Lowest level of a polyomino of 16 squares with repulsive, hard and free walls

A · · · ·
B C D E ·
F G H I J
K L M N ·
O P · · ·

In the union of these 16 unit squares, a particle has the energy ∫|∇ψ|² + ∮αψ², so that ∂ψ/∂n + αψ = 0 on the boundary. Here α = 0 (free, or Neumann) along the right of E; α = ∞ (hard, ψ = 0) along the top of J; and α = 2 on every other wall. Bound the lowest eigenvalue λ, in the continuum. Also bound s = ∫ψ² over the walls with α = 2, for the normalized ground state.

Bounds are rounded outwards (lower ones down, upper ones up). Gaps and the bounds on s come from the printed numbers.

Along a straight run of squares, the energy per unit probability is at least the lowest level of an interval with the same length and end coefficients.

direction | runs | length | α at the ends | level ≥
along x | A | 1 | 2, 2 | 2.960
along x | BCDE | 4 | 0, 2 | 0.122
along x | FGHIJ | 5 | 2, 2 | 0.276
along x | KLMN | 4 | 2, 2 | 0.399
along x | OP | 2 | 2, 2 | 1.159
along y | ABFKO | 5 | 2, 2 | 0.276
along y | CGLP | 4 | 2, 2 | 0.399
along y | DHM, EIN | 3 | 2, 2 | 0.631
along y | J | 1 | 2, ∞ | 5.239

No square's two runs are cheaper than B's, so slicing gives λ ≥ 0.398.

From above, try a piecewise bilinear ψ with these corner values:

 1  0  ·  ·  ·  ·
 3  6  7  5  4  ·
 6 16 19 13  0  0
 7 18 20 14  4  0
 5 12  9  6  2  ·
 2  4  2  ·  ·  ·

Summed over A to P, ∫|∇ψ|² = (118 + 556 + 754 + 712 + 462 + 676 + 52 + 222 + 840 + 64 + 598 + 460 + 672 + 480 + 328 + 376)/6 = 3685/3 and ∫ψ² = (280 + 2428 + 5560 + 4708 + 1284 + 5308 + 12016 + 9912 + 2580 + 64 + 4264 + 8056 + 5736 + 1752 + 1348 + 1828)/36 = 16781/9. The integral of ψ² is 1111/3 where α = 2. So λ ≤ 17721/16781 ≤ 1.057.

Hersch's method gives each shared edge its own number p, and adds p∫ψ² over that edge to the energy on one side and −p∫ψ² on the other, which changes nothing in total. Each square then separates into intervals with these Robin coefficients at their ends (α at walls), and λ is at least the lowest square's level. The table gives each interval's two coefficients and its ground state, with rounded constants and coordinates measured within the square, and adds up the exact levels, each rounded down.

square | x ends: ground state | y ends: ground state | level ≥
A | (2, 2): cos(1.72x − 0.86) | (−1.45, 2): sinh(1.42(1−y) + 0.89) | 2.960 − 2.022 = 0.938
B | (2, −0.4): sin(0.718x + 0.34) | (−0.37, 1.45): sin(0.630(1−y) + 0.41) | 0.515 + 0.396 = 0.911
C | (0.4, −0.04): cos(0.554x − 0.63) | (−0.35, 2): sin(0.777(1−y) + 0.37) | 0.306 + 0.603 = 0.909
D | (0.04, 0.26): cos(0.531x − 0.075) | (−0.33, 2): sin(0.799(1−y) + 0.38) | 0.281 + 0.638 = 0.919
E | (−0.26, 0): cosh(0.533(1−x)) | (0.03, 2): sin(1.10(1−y) + 0.50) | −0.285 + 1.202 = 0.917
F | (2, −0.44): sin(0.665x + 0.32) | (0.13, 0.37): cos(0.684y − 0.19) | 0.442 + 0.467 = 0.909
G | (0.44, 0): cos(0.618(1−x)) | (0.21, 0.35): cos(0.729y − 0.28) | 0.382 + 0.530 = 0.912
H | (0, 0.35): cos(0.559x) | (0.3, 0.33): cos(0.773y − 0.37) | 0.312 + 0.598 = 0.910
I | (−0.35, 2.07): sin(0.789(1−x) + 0.36) | (0.37, −0.03): cos(0.543y − 0.60) | 0.622 + 0.294 = 0.916
J | (−2.07, 2): cosh(2.07(1−x) + 2.0) | (2, ∞): sin(2.29(1−y)) | −4.290 + 5.239 = 0.949
K | (2, −0.36): sin(0.766x + 0.37) | (0.58, −0.13): cos(0.570y − 0.79) | 0.586 + 0.324 = 0.910
L | (0.36, 0.16): cos(0.700x − 0.48) | (0.93, −0.21): cos(0.649y − 0.96) | 0.489 + 0.420 = 0.909
M | (−0.16, 0.49): cos(0.476x + 0.32) | (2, −0.3): sin(0.831y + 0.39) | 0.226 + 0.689 = 0.915
N | (−0.49, 2): sin(0.591(1−x) + 0.29) | (2, −0.37): sin(0.754y + 0.36) | 0.349 + 0.568 = 0.917
O | (2, −0.27): sin(0.860x + 0.41) | (2, −0.58): sin(0.419y + 0.21) | 0.740 + 0.175 = 0.915
P | (0.27, 2): sin(1.23(1−x) + 0.55) | (2, −0.93): sinh(0.767y + 0.40) | 1.521 − 0.589 = 0.932

Hence λ ≥ 0.909, set by C, F and L. Subdividing tightens this. Each row below uses the optimal p on its grid for the lower bound, and Rayleigh–Ritz with piecewise biquadratic functions for the upper one. Graded parts grow as 1:3:5:… from both ends.

parts per side | numbers p | functions | lower | upper | gap/upper | time
1 | 22 | 82 | 0.914 | 0.968 | 5.6% | 8 ms
2 equal | 108 | 292 | 0.925 | 0.960 | 3.6% | 20 ms
4 graded | 472 | 1096 | 0.938 | 0.954 | 1.7% | 50 ms
8 graded | 1968 | 4240 | 0.9443 | 0.9508 | 0.68% | 0.2 s
16 graded | 8032 | 16672 | 0.9470 | 0.9498 | 0.29% | 1.0 s

If α = 2 is changed to β, the old ground state shows that the new level is at most 0.9498 + (β − 2)s.

β | lower | upper | hence
1 | 0.6982 | 0.7018 | s ≤ 0.252
1.8 | 0.9094 | 0.9133 | s ≤ 0.202
2.2 | 0.9787 | 0.9827 | s ≥ 0.144
3 | 1.0786 | 1.0826 | s ≥ 0.128

The best biquadratic trial state has s = 0.173, with 32.2% along the top of CDE, 29.2% along the left of ABFKO, 19.4% along the bottom of MN, 6.2% along the right of P and 13.0% along the other six.